Inner projections for two particles on a sphere, with softened dipolar repulsion

Two spin-½ fermions on the surface of a sphere in ℝ³ have H = −½(∇₁² + ∇₂²) + V, with V = 20/(1 + r³) along the chord r, for unit radius. E is the lowest level of symmetry ³P°, whose states are functions of r times z₁ − z₂.

Bounds are rounded outwards (lower ones down, upper ones up). Gaps come from the printed numbers.

Write the state as f(r) times the free state with orbital momenta 0 and 1. On f, H = 1 + K + V, and means ⟨…⟩ have the weight r³ on [0, 2]. Here Krᵏ = ¼k(k + 4) rᵏ − k(k + 2) rᵏ⁻², so Kr² = −8 + 3r² and Kr³ = −15r + (21/4)r³. Its levels are 0, 3, 8, 15, … ⟨Krᵏ⟩ = 0 and ⟨r⟩ = 8/5 give ⟨r²⟩ = 8/3, ⟨r³⟩ = 32/7, ⟨r⁴⟩ = 8, ⟨r⁵⟩ = 128/9, ⟨r⁶⟩ = 128/5, ⟨r⁷⟩ = 512/11, ⟨r⁸⟩ = 256/3 and ⟨r⁹⟩ = 2048/13.

Schwarz's inequality gives V ≥ |g⟩⟨g|/⟨g²/V⟩ for any g. Choosing g = (K − ε)f makes this weaker repulsion solvable: it lifts as many of K's levels above ε as the quadratic form G = ⟨fg⟩ + ⟨g²/V⟩ has negative directions. Try f = 1, with Kf = 0 and 1/V = (1 + r³)/20:
⟨(1 + r³)f²⟩ = ⟨1 + r³⟩ = 1 + 32/7 = 39/7.
So G = (39/140)ε² − ε, negative from 0 to 3.590. K's next level is 3, so this proves only E − 1 ≥ 3.

At ε = 3.514, two levels must be lifted:
f = 1 − 0.29r² − 0.022r³
g = −1.194 + 0.33r + 0.14906r² − 0.038192r³
⟨fg⟩ ≈ −0.1086
⟨g²/V⟩ ≈ 0.04479;
f = 1 + 2.1r² + 2.8r³
g = −20.314 − 42r − 1.0794r² + 4.8608r³
⟨fg⟩ ≈ ⟨−20.314 − 42r − 43.7388r² − 140.218r³ − 119.867r⁴ + 7.18536r⁵ + 13.6102r⁶⟩ ≈ −1353.47
⟨g²/V⟩ ≈ ⟨20.6329 + 85.3188r + 90.3927r² + 15.2922r³ + 64.9617r⁴ + 89.868r⁵ − 4.15938r⁶ − 20.3571r⁷ − 0.524675r⁸ + 1.18137r⁹⟩ ≈ 1353.24.
G ≈ [[−0.06381, 0.00224], [0.00224, −0.23]] is negative definite, so E − 1 ≥ 3.514. Bazley's projection on 1, 2, 4, 8 and 16 of K's eigenfunctions gives 3.000, 3.5060, 3.514607, 3.514666153 and 3.514666165.

Building f from the first n of 1, r², r³, …, with Rayleigh–Ritz in the same, encloses E − 1. Gaps are relative to V's shift of this level, about 3.51.
n | lower | upper | gap | time
2 | 3.506 | 3.528 | 0.63% | 10 ms
3 | 3.51451 | 3.51474 | 0.0066% | 20 ms
4 | 3.514651 | 3.514673 | 0.00063% | 10 ms
6 | 3.51466603 | 3.51466619 | 4.6×10⁻⁶% | 20 ms
8 | 3.5146661568 | 3.5146661669 | 2.9×10⁻⁷% | 30 ms
So, with Bazley's lower bound, 4.514666165 ≤ E ≤ 4.5146661669.